Raising a 2-RDM bound without knowing the answer: the valence electrons of SiAs at 2.50 Å

SiAs, with its nuclei 2.50 Å apart along z. We keep 9 electrons in 8 localized ROHF/def2-TZVP orbitals of the doublet, and freeze the other 38. Filled in the mean field: 1 = s(As), 2 = s(Si), 3 = σ(Si–As), 4 = π(Si–As). Half filled: 5 = π′(Si–As). Empty: 6 = π*(Si–As), 7 = π*′(Si–As), 8 = σ*(Si–As).

H = Σ h_pq E_pq + ½ Σ (pq|rs)(E_pq E_rs − δ_qr E_ps), where E_pq = a_p†a_q + b_p†b_q, and a and b annihilate up and down electrons. Our bounds are for this finite model, defined by these rounded integrals, with h_pq = h_qp, (pq|rs) = (qp|rs) = (rs|pq) and all others zero. Repulsion integrals under 10 were replaced by their mean field. All energies are in millihartree.
h11 = −2865, h22 = −2428, h33 = −2936, h44 = −2454, h55 = −2514, h66 = −2306, h77 = −2255, h88 = −2370, h12 = 24, h13 = −219, h18 = 179, h23 = −187, h28 = −216, h38 = 97, h46 = 98, h57 = 48
(11|11) = 468, (11|22) = 156, (11|33) = 297, (11|44) = 303, (11|55) = 352, (11|66) = 250, (11|77) = 203, (11|88) = 294, (22|22) = 439, (22|33) = 272, (22|44) = 228, (22|55) = 193, (22|66) = 308, (22|77) = 350, (22|88) = 286, (33|33) = 446, (33|44) = 316, (33|55) = 318, (33|66) = 292, (33|77) = 290, (33|88) = 358, (44|44) = 298, (44|55) = 283, (44|66) = 272, (44|77) = 241, (44|88) = 282, (55|55) = 344, (55|66) = 245, (55|77) = 234, (55|88) = 284, (66|66) = 299, (66|77) = 281, (66|88) = 282, (77|77) = 339, (77|88) = 281, (88|88) = 328
(13|13) = 21, (14|14) = 43, (15|15) = 61, (16|16) = 31, (17|17) = 14, (18|18) = 39, (23|23) = 15, (24|24) = 18, (26|26) = 54, (27|27) = 69, (28|28) = 38, (34|34) = 32, (35|35) = 29, (37|37) = 11, (38|38) = 80, (45|45) = 14, (46|46) = 78, (48|48) = 14, (57|57) = 42, (58|58) = 13, (67|67) = 15, (68|68) = 17, (78|78) = 17
(11|18) = 27, (11|28) = 33, (11|38) = −86, (11|46) = −99, (11|57) = −73, (22|18) = −32, (22|28) = −29, (22|38) = 78, (22|46) = 87, (22|57) = 60, (33|12) = −11, (33|13) = 37, (33|18) = −49, (33|23) = 31, (33|28) = 49, (44|13) = 20, (44|18) = −22, (44|23) = 14, (44|28) = 30, (44|38) = −21, (44|46) = −29, (44|57) = −15, (55|13) = 21, (55|18) = −17, (55|23) = 11, (55|28) = 33, (55|38) = −48, (55|46) = −51, (55|57) = −45, (66|13) = 10, (66|18) = −22, (66|23) = 12, (66|28) = 14, (66|38) = 21, (66|46) = 25, (66|57) = 13, (77|18) = −28, (77|23) = 14, (77|28) = 10, (77|38) = 49, (77|46) = 49, (77|57) = 43, (88|13) = 17, (88|18) = −27, (88|23) = 16, (88|28) = 26
(13|18) = −26, (13|38) = −12, (14|16) = −36, (14|34) = 16, (15|17) = −29, (15|35) = 19, (15|58) = −10, (16|34) = −14, (18|46) = −11, (23|28) = 21, (23|38) = 12, (24|26) = 31, (25|27) = 19, (26|34) = 16, (26|68) = 11, (27|35) = 15, (27|37) = 11, (27|78) = 13, (34|68) = 19, (35|58) = −10, (35|78) = 15, (36|48) = 11, (37|78) = 10, (38|46) = 61, (38|57) = 44, (46|57) = 45

We want a good lower bound on the energy E of the lowest doublet, and will compare with a trial state only at the end. The variational 2-RDM (two-electron reduced density matrix) lower bound, or bootstrap, is a semidefinite program. Its unknowns are the one- and two-body moments (expectation values), and it minimizes ⟨H⟩ under conditions that the true state meets. The moments that it finds, the minimizer, need not be those of any state. They can be taken real, and averaged over spin rotations and the changes of orbitals' signs that leave H unchanged. For an open shell, averaging over rotations makes the program smaller but the bound weaker. We start with the sum rules ⟨N⟩ = 9, ⟨E_pq N⟩ = 9⟨E_pq⟩ and ⟨S²⟩ = ¾, and with ⟨O†O⟩ ≥ 0 for every O that removes two electrons (the P condition), adds two (Q) or moves one (G). At each step we try further conditions, going on to larger ones, up to a limit, if none gains much. We shortlist them by their results, and from that list keep the cheapest that gains at least three quarters as much as the best.

For orbital 1, say, n1 = E11, m1 = 2 − n1, q1 = n1 − 1, S1 is its spin, and z1, s1 and d1 project on zero, single and double occupation. Numbers are computed in floating point unless they are called proved. Proved bounds are rounded outwards. Unproved energies and gains can be off by 1 in their last digit, as we round them so that they add up. Working uses the printed numbers, an expectation value given without working uses the unrounded moments, and a 0 may be a small number rounded.

Step 1. P, Q and G give −14126.650. We show a few of the moments, rounded, in units of 10⁻⁴.
moment | meaning | minimizer
m4 | holes in π(Si–As) | 5106
q5 | excess electrons in π′(Si–As) | 3214
n7 | electrons in π*′(Si–As) | 2731
m4n6 | holes in π(Si–As) times electrons in π*(Si–As) | 3626
m4n7 | holes in π(Si–As) times electrons in π*′(Si–As) | 2794
n6n7 | electrons in π*(Si–As) times electrons in π*′(Si–As) | 2419
S5·S7 | spin correlation of π′(Si–As) and π*′(Si–As) | −1272
S4·S5 | spin correlation of π(Si–As) and π′(Si–As) | 706
S5·S6 | spin correlation of π′(Si–As) and π*(Si–As) | −496
E64E75 | electrons from π(Si–As) to π*(Si–As) and from π′(Si–As) to π*′(Si–As) | −4308
E74E65 | electrons from π(Si–As) to π*′(Si–As) and from π′(Si–As) to π*(Si–As) | 3527
E75 | an electron from π′(Si–As) to π*′(Si–As) | 2993

Erdahl's T1 condition is ⟨O†O + OO†⟩ ≥ 0 for any sum O of products of three annihilators. The three-body terms cancel. T2 is like T1, but for products of a creator followed by two annihilators. The negative eigenvalues of the whole T1 matrix, over spin orbitals, add up to −23371 in those units, with most weight on products of the orbitals 257 (6%), 246 (5%), 446 (5%) and 238 (4%). Those of T2 add up to −76361, led by 6†57 (3%), 7†57 (2%), 8†46 (2%) and 6†46 (2%).

To find the numbered tests, we scan thousands of simple inequalities at the minimizer, and pick a few that it breaks, favouring short ones with a large estimated gain.

(1) An odd number of electrons in π*(Si–As) leaves a net spin. With Y = 2 m4 − n6 − 1 and T = S6 + 2 S8, Y + 2Tz is odd, so its square is at least 1, and averaging over rotations gives 3Y² + 4T² ≥ 3.
⟨Y²⟩ = ⟨1 + 3 n6 + 8 z4 + 2 d6 − 4 m4n6⟩ = 10000 + 3(2030) + 8(407) + 2(707) − 4(3626) = 6256
⟨T²⟩ = ⟨¾ s6 + 3 s8 + 4 S6·S8⟩ = ¾(616) + 3(227) + 4(−144) = 567
⟨3Y² + 4T² − 3⟩ = 3(6256) + 4(567) − 30000 = −8964, which is impossible.

(2) X = m4 − n6, or 2 less the electrons in π(Si–As) and π*(Si–As), takes integer values, so X² ≥ X.
⟨X⟩ = ⟨m4 − n6⟩ = 5106 − 2030 = 3076
⟨X²⟩ = ⟨m4 + n6 + 2 z4 + 2 d6 − 2 m4n6⟩ = 5106 + 2030 + 2(407) + 2(707) − 2(3626) = 2112
⟨½X(X − 1)⟩ = ½(2112) − ½(3076) = −482, which is impossible.

(3) W = 3 S3·S8 + 2 S6·S8 vanishes unless σ*(Si–As) has an unpaired electron. If only orbital 3 has one too, W ≥ −9/4, and if only 6 has, W ≥ −3/2. If both have, W is 5/4 in the quartet and −5/4 ± ½√7 in the doublets. So, rounding down, W ≥ −(21/8) s8.
⟨(21/8) s8 + 3 S3·S8 + 2 S6·S8⟩ = (21/8)(227) + 3(−150) + 2(−144) ≈ −142, which is impossible.

T2′ extends T2 by letting each of its two squares add its own single annihilators, on any of the same orbitals, to O. Braces limit O to some orbitals. Doublet or quartet limits O to that spin. We can ask that a few orbitals have a positive reduced density matrix, with only the electron numbers and spins that the other orbitals can complete. Its higher moments are new unknowns, shared with any other condition on those orbitals. Three-positivity is ⟨O†O⟩ ≥ 0 for every O with terms of degree one and three, with the three-body moments as new unknowns.
A condition's cost is its number of Lagrange multipliers: one for an equation or inequality, and r(r + 1)/2 for each spin block with r rows, which makes 6304 for P, Q and G. Its least eigenvalue is that of its matrix at the current minimizer, in the moments' units, with a row for each distinct product of operators. Its gain is the rise in the bound when we add it and solve again. A density matrix has a row for each allowed state. Higher moments are chosen to make the least eigenvalue as large as possible, even where kept conditions share them.
To search for good orbitals for a type of condition, we estimate the gains of many choices, solve with up to three of the most promising, and list the best. Other candidates may just take the orbitals of a numbered test. In all we solve with 14 conditions, and list 9.
condition | cost | least eigenvalue | gain
(2) alone | 1 | – | 0.500
density matrix of {4,6} | 15 | −103 | 0.878
density matrix of {2,3,8} | 105 | −9.9 | 2.495
quartet T2 on {4,5,6,7} | 300 | −447 | 1.838
(3) for every choice of orbitals | 336 | – | 0.091
(1) for every choice of orbitals | 336 | – | 0.563
T2′ on {2,3,8} | 606 | −108 | 1.502
T1 on {2,4,5,6,7} | 875 | −581 | 7.156
three-positivity on {2,3,8} | 1094 | −100 | 2.403
We keep T1 on {2,4,5,6,7}, and the bound rises to −14119.494.

Step 2. The unit is now 10⁻³. From here on we mostly pick moments that have changed a lot, or that a test below depends on.
moment | meaning | last minimizer | minimizer
n6 | electrons in π*(Si–As) | 203 | 188
m2m3 | holes in s(Si) times holes in σ(Si–As) | 79 | 71
S4·S5 | spin correlation of π(Si–As) and π′(Si–As) | 71 | 27
S5·S6 | spin correlation of π′(Si–As) and π*(Si–As) | −50 | −3
E31 | an electron from s(As) to σ(Si–As) | 54 | 73

The negative eigenvalues of T1 add up to −1329, led by 238 (8%), 258 (5%), 346 (5%) and 348 (4%). Those of T2 add up to −4924, led by 6†38 (2%), 8†46 (2%), 8†58 (2%) and 8†48 (2%).

(4) An odd number of electrons in s(Si), σ(Si–As) and σ*(Si–As) leaves a net spin. With Y = m2 + m3 − n8 − 1 and T = S2 + S3 + S8, Y + 2Tz is odd, so 3Y² + 4T² ≥ 3.
⟨Y²⟩ = ⟨1 − m2 − m3 + 3 n8 + 2 z2 + 2 z3 + 2 d8 + 2 m2m3 − 2 m2n8 − 2 m3n8⟩ = 1000 − 171 − 180 + 3(87) + 2(47) + 2(28) + 2(31) + 2(71) − 2(122) − 2(129) = 762
⟨T²⟩ = ⟨¾ s2 + ¾ s3 + ¾ s8 + 2 S2·S3 + 2 S2·S8 + 2 S3·S8⟩ = ¾(76) + ¾(124) + ¾(24) + 2(−3) + 2(−8) + 2(−17) = 112
⟨3Y² + 4T² − 3⟩ = 3(762) + 4(112) − 3000 = −266, which is impossible.

(5) The spin of π*′(Si–As) can couple to π*(Si–As) only while that holds one electron, and S6·S7 is −¾ in a singlet and ¼ in a triplet. So S6·S7 ≤ ¼ s6.
⟨¼ s6 − S6·S7⟩ = ¼(58) − 27 = −12.5, which is impossible.

Three sets in braces give the orbitals for each of O's three factors.
We solve with 21 conditions, and list 12. From a long list like this one we also drop some at random, but never the best of all.
condition | cost | least eigenvalue | gain
(4) alone | 1 | – | 0.691
density matrix of {6,7} | 15 | −6.2 | 0.258
(4) for every choice of orbitals | 56 | – | 0.692
(5) for every choice of orbitals | 56 | – | 0.385
density matrix of {2,3,8} | 105 | −0.77 | 1.813
T2′ on {2,3,8} | 606 | −9.6 | 0.921
T1 on {2,3,4,6,8} | 875 | −26 | 3.614
density matrix of {2,3,7,8} | 944 | −0.41 | 4.896
quartet T2 on {2,3,4,6,8} | 1275 | −21 | 3.346
T1 on {1,2,3,4,6,8} | 2695 | −29 | 6.021
T2′ on {2,3,7,8} | 2928 | −24 | 2.265
T2′ on {2,3,8}†{2,3,4,6}{2,4,6,8} | 3625 | −20 | 4.134
We keep the density matrix of {2,3,7,8}, and the bound rises to −14114.598.

Step 3.
moment | meaning | last minimizer | minimizer
m2 | holes in s(Si) | 171 | 146
n8 | electrons in σ*(Si–As) | 87 | 88
S2·S7 | spin correlation of s(Si) and π*′(Si–As) | 15 | 4
S4·S8 | spin correlation of π(Si–As) and σ*(Si–As) | 12 | 15
E72E53 | electrons from s(Si) to π*′(Si–As) and from σ(Si–As) to π′(Si–As) | −83 | −126

The negative eigenvalues of T1 add up to −1038, led by 246 (5%), 346 (5%), 348 (4%) and 238 (4%). Those of T2 add up to −3635, led by 6†46 (2%), 7†57 (2%), 2†26 (2%) and 6†38 (2%).

(6) The spin of π(Si–As) can couple to σ*(Si–As) only while that holds one electron. So S4·S8 ≤ ¼ s8.
⟨¼ s8 − S4·S8⟩ = ¼(38) − 15 = −5.5, which is impossible.

We solve with 10 conditions, and list 7.
condition | cost | least eigenvalue | gain
density matrix of {4,8} | 15 | −2.7 | 0.041
(6) for every choice of orbitals | 56 | – | 0.079
density matrices of all pairs | 420 | −2.7 | 0.099
density matrix of {4,5,6,7} | 944 | −0.58 | 2.512
quartet T2 on {2,3,4,6,8} | 1275 | −17 | 1.544
T1 on {1,2,3,4,6,8} | 2695 | −28 | 4.055
T2′ on {4,5,6,7} | 2928 | −23 | 1.170
We keep T1 on {1,2,3,4,6,8}, and the bound rises to −14110.543.

Step 4. The unit is now 10⁻⁴.
moment | meaning | last minimizer | minimizer
q5 | excess electrons in π′(Si–As) | 3065 | 2523
s5 | π′(Si–As) singly occupied | 6362 | 6839
S4·S5 | spin correlation of π(Si–As) and π′(Si–As) | 284 | 319
S5·S8 | spin correlation of π′(Si–As) and σ*(Si–As) | 45 | 124
E72² | a pair from s(Si) to π*′(Si–As) | −1994 | −2196

The negative eigenvalues of T1 add up to −5667, led by 267 (7%), 238 (7%), 258 (6%) and 257 (6%). Those of T2 add up to −22250, led by 7†57 (5%), 7†47 (2%), 6†46 (2%) and 8†58 (2%).

(7) Let T = S5 + S7, the spin of π′(Si–As) and π*′(Si–As), and R = S − T. They must couple to spin ½, so T·S = ½(S² + T² − R²) is 0 if T² = 0, and otherwise has these ranges: T² = ¾, −¼ to ¾; T² = 2, −½ to 1. So T² − T·S ≥ 0.
⟨T·R⟩ = ⟨S1·S5 + S2·S5 + S3·S5 + S4·S5 + S5·S6 + S5·S8 + S1·S7 + S2·S7 + S3·S7 + S4·S7 + S6·S7 + S7·S8⟩ = 50 + (−107) + 82 + 319 + (−36) + 124 + (−15) + 15 + 13 + (−193) + 161 + (−74) = 339
With T·S = T² + T·R, ⟨T² − T·S⟩ = ⟨−T·R⟩ = −339, which is impossible.

We solve with 9 conditions, and list 6.
condition | cost | least eigenvalue | gain
(7) alone | 1 | – | 0.300
(7) for every choice of orbitals | 28 | – | 0.300
density matrices of all pairs | 420 | −17 | 0.111
density matrix of {4,5,6,7} | 944 | −5.6 | 2.504
T2 on {4,5,6,7}†{5,7}{4,5,6,7} | 1386 | −160 | 0.492
T1 on {1,2,3,5,7,8} | 2695 | −260 | 1.901
We keep the density matrix of {4,5,6,7}, and the bound rises to −14108.039.

Step 5.
moment | meaning | last minimizer | minimizer
d8 | σ*(Si–As) doubly occupied | 242 | 246
q5 | excess electrons in π′(Si–As) | 2523 | 2052
S5·S8 | spin correlation of π′(Si–As) and σ*(Si–As) | 124 | 166
S6·S7 | spin correlation of π*(Si–As) and π*′(Si–As) | 161 | 30
E64E57 | electrons from π(Si–As) to π*(Si–As) and from π*′(Si–As) to π′(Si–As) | 1426 | 1151

The negative eigenvalues of T1 add up to −4639, led by 238 (9%), 358 (9%), 258 (8%) and 257 (6%). Those of T2 add up to −16204, led by 8†58 (3%), 2†27 (3%), 6†38 (2%) and 2†26 (2%).

(8) The spin of π′(Si–As) can couple to σ*(Si–As) only while that holds one electron. So S5·S8 ≤ ¼ s8.
⟨¼ s8 − S5·S8⟩ = ¼(397) − 166 ≈ −67, which is impossible.

We solve with 9 conditions, and list 6.
condition | cost | least eigenvalue | gain
density matrix of {5,8} | 15 | −33 | 0.150
(8) for every choice of orbitals | 56 | – | 0.158
T2′ on {1,3,8} | 606 | −25 | 0.321
density matrix of {1,3,5,8} | 944 | −3.4 | 1.817
T1 on {1,2,3,5,7,8} | 2695 | −301 | 2.117
quartet T2 on {1,2,3,5,7,8} | 4095 | −134 | 1.989
We keep the density matrix of {1,3,5,8}, and the bound rises to −14106.222.

We stop here, at our limit of five steps.

How much is still missing? The bound has risen by 20.428, while the sum of T2's negative eigenvalues, in units of 10⁻³, has gone from −7636 to −1352. But that sum can't see what T2 itself misses, so a small one doesn't mean a small gap. To know, we need an upper bound.
A configuration lists the number of electrons in each orbital. The upper bound comes from a trial state, here the lowest doublet eigenvector, at −14085.870. Its main configurations, with their weights rounded down, are 22221000 84.1%, 22201200 4.1%, 22210110 2.3%, 22111101 1.6%, 22220010 1.5%, 20221020 1.0%. So the gap was 40.780 and is now 20.352, with 50% of it closed.

These five additions cost 6402. Leaving out each addition in turn would lose 0.494, 2.598, 4.238, 3.016 and 1.817. For comparison, P, Q and G would leave 21.258 with all of T1 at a cost of 15792, or 3.926 with all of T2′ at a cost of 164856.

For the member of the multiplet with Sz = S, which S₊ annihilates, instead of the average over rotations, P, Q and G alone would cost 18200 and leave an energy gap of 28.522.

For the conditions that we kept, the Lagrange multipliers write H as a constant plus terms with nonnegative expectation values (a sum-of-squares certificate, too long to print). Rounding them and the trial state, checking in exact arithmetic and rounding the result outwards proves −14106.223 ≤ E ≤ −14085.869.
Evaluating the certificate in the trial state shows where the remaining gap is, rounded so as to add up: 0.875 in P, 2.560 in Q, 8.973 in G, 0.686 in T1 on {2,4,5,6,7}, 1.273 in the density matrix of {2,3,7,8}, 3.967 in T1 on {1,2,3,4,6,8}, 1.492 in the density matrix of {4,5,6,7} and 0.526 in the density matrix of {1,3,5,8}.